Is there a complete gap above band 4 of a hexagonal lattice with plane group p3?

An atom in the infinite continuum has H = −∇² + V with

V = 0.8 [cos(2x − y) + cos(x − 2y) + cos(x + y)] − 1.5 [sin(2x − y) − sin(x − 2y) − sin(x + y)] + [sin 2x − sin 2y − sin(2x − 2y)].

The coordinates are the phases bᵢ·r of the cell's reciprocal basis, so ∇² = ∂x² + ∂x∂y + ∂y², with energies in units of ħ²b₁²/2m. Reciprocal vectors G = (h, j) have integer entries, and |G|² = h² + hj + j². Bound Δ = min E₅(k) − max E₄(k), over the whole Brillouin zone of the primitive cell.

Bounds are rounded outwards (lower ones down, upper ones up), and squared distances are rounded up. Percentages and bounds on Δ come from the printed numbers, unless marked “before rounding” or “by slope”.

Term by term V ≥ −(0.8×3 + 1.5×3 + 1×3) = −9.9, and subdividing the cell proves V ≥ v = −5.7. Treated as separate oscillators (uncertified), the wells give Δ ≈ 0.55.

well at (in units of π) | per primitive cell | V | curvatures κ | quanta √(2κ) | lowest level
(0.69, 0.57) | 3 | −5.69 | 6.52, 11.7 | 3.61, 4.84 | −1.47
(2/3, 4/3) | 1 | −0.20 | 1.60, 1.60 | 1.79, 1.79 | 1.59

Symmetry and time reversal leave 1/6 of the zone, a triangle with corners Γ = (0, 0), K′ = (2/3, −1/3) and K = (1/3, 1/3), where |k|² ≤ 1/3. Plane waves up to a cutoff give upper bounds. On the rest H(k) ≥ d(G) = (|G| − |k|max)² − 5.7. If every d exceeds 0.9, subtracting Σ V|G⟩⟨G|V/(d − 0.9) over them (Schur) gives a lower matrix, whose levels below 0.9 are lower bounds at every k. Where a coarse search puts the edges, the two matrices give:

G² up to | waves | least d | E₄ at Γ | E₅ at K′
3 | 13 | (√4 − 0.577)² − 5.7 ≈ −3.7 | ≤ 1.138, no lower bound | ≤ 1.511, no lower bound
4 | 19 | (√7 − 0.577)² − 5.7 ≈ −1.4 | ≤ 0.953, no lower bound | ≤ 1.267, no lower bound
13 | 55 | (√16 − 0.577)² − 5.7 ≈ 6.0 | [0.582, 0.594] | [0.702, 0.746]
27 | 97 | (√28 − 0.577)² − 5.7 ≈ 16.5 | [0.58815, 0.58848] | [0.72497, 0.72567]
49 | 187 | (√52 − 0.577)² − 5.7 ≈ 38.3 | [0.588283, 0.588285] | [0.725187, 0.725188]

With 187 waves, the symmetry points and corners show that Δ ≤ 0.726 − 0.588 = 0.138:

k | levels for V = 0 | lower bands, roughly | E₄ | E₅
Γ | 0, 1 (×6) | −1.97, −1.89, −1.89 | [0.588, 0.589] | [0.755, 0.756]
M = (1/2, 0) | 1/4 (×2), 3/4 (×2), 7/4 (×4) | −1.94, −1.92, −1.90 | [0.493, 0.494] | [0.746, 0.747]
K′ | 1/3 (×3), 4/3 (×3) | −1.93, −1.92, −1.90 | [0.495, 0.496] | [0.725, 0.726]

In between, use that H(k) − |k|² is affine in k. Cut the domain into six cells and freeze the four lowest states of each centre. Their top Ritz value is at least E₄ and convex in k, so the corners prove E₄ ≤ 0.624:

corners | top Ritz value there
Γ, (1/6, −1/12), (1/12, 1/12) | 0.608, 0.575, 0.575
(1/12, 1/12), (1/6, −1/12), (1/6, 1/6) | 0.563, 0.595, 0.539
(1/6, −1/12), (1/3, −1/6), (1/6, 1/6) | 0.574, 0.547, 0.576
(1/6, 1/6), (1/3, −1/6), K | 0.532, 0.624, 0.572
(1/3, −1/6), (1/2, 0), K | 0.606, 0.504, 0.592
(1/3, −1/6), K′, (1/2, 0) | 0.547, 0.535, 0.535

For E₅, cut the domain afresh, and in each cell add to the lower matrix a large multiple of the projector on the centre's four lowest states. That has rank four, so the least eigenvalue μ is still at most E₅. For any point c, μ − |k − c|² is concave in k, so its least value at the corners bounds the whole cell. With rounded entries this gives E₅ ≥ 0.680:

corners | μ there | c | squared distance to c | least difference
Γ, (1/3, −1/6), (1/6, 1/6) | 0.704, 0.728, 0.706 | (0.12, 0.04) | 0.021, 0.045, 0.025 | 0.681
(1/6, 1/6), (1/3, −1/6), (1/3, 1/12) | 0.722, 0.706, 0.733 | (0.27, −0.03) | 0.030, 0.015, 0.025 | 0.691
(1/6, 1/6), (1/3, 1/12), K | 0.734, 0.733, 0.692 | (0.29, 0.29) | 0.046, 0.036, 0.006 | 0.686
(1/3, −1/6), (1/2, 0), (1/3, 1/12) | 0.700, 0.729, 0.734 | (0.39, −0.11) | 0.010, 0.037, 0.030 | 0.690
(1/3, −1/6), K′, (1/2, 0) | 0.715, 0.701, 0.712 | (0.53, −0.19) | 0.035, 0.020, 0.032 | 0.680
(1/3, 1/12), (1/2, 0), K | 0.733, 0.737, 0.692 | (0.37, 0.26) | 0.040, 0.051, 0.005 | 0.686

Conversely, E₄ ≥ 0.588283 at Γ and E₅ ≤ 0.725188 at K, so Δ ≤ 0.136905. The slack is the distance to that, as a share of its size. Now bisect the worst cell repeatedly, each half keeping its parent's bound if that is better. Here the corner values and distances aren't rounded. For comparison, the last column uses only that √(E + 5.7) has slope at most 1 in k, with at least as many cells.

cells | max E₄ ≤ | min E₅ ≥ | Δ ≥ | slack | time | Δ ≥, by slope
1 + 1 | 0.722 | 0.513 | −0.209 | 253% | 68 ms | −3.115
6 + 6 | 0.624 | 0.681 | 0.057 | 58% | 0.5 s | −1.527
24 + 24 | 0.5883 | 0.7154 | 0.1271 | 7.2% | 2.0 s | −0.705
24 + 100 | 0.588298 | 0.725186 | 0.136888 | 0.012% | 7.1 s | −0.282

So 0.136888 ≤ Δ ≤ 0.136905, and the gap is complete. Before rounding, the cutoff's uncertainty in the two levels behind the upper bound makes up 4.3% of this interval. Discarding the cells whose bounds rule them out puts the maximum within 0.0091 of Γ and the minimum within 0.004 of K, up to symmetry, so the gap is indirect. The oscillator estimate is about 4.0 times the gap.

The same proof at other depths gives:

V scaled by | max E₄ | min E₅ | Δ
0.25 | [1.081, 1.082] | [1.153, 1.154] | [0.071, 0.073]
0.5 | [0.973, 0.974] | [1.197, 1.198] | [0.223, 0.225]
0.75 | [0.834, 0.835] | [1.045, 1.046] | [0.210, 0.212]
1 | [0.588283, 0.588298] | [0.725186, 0.725188] | [0.136888, 0.136905]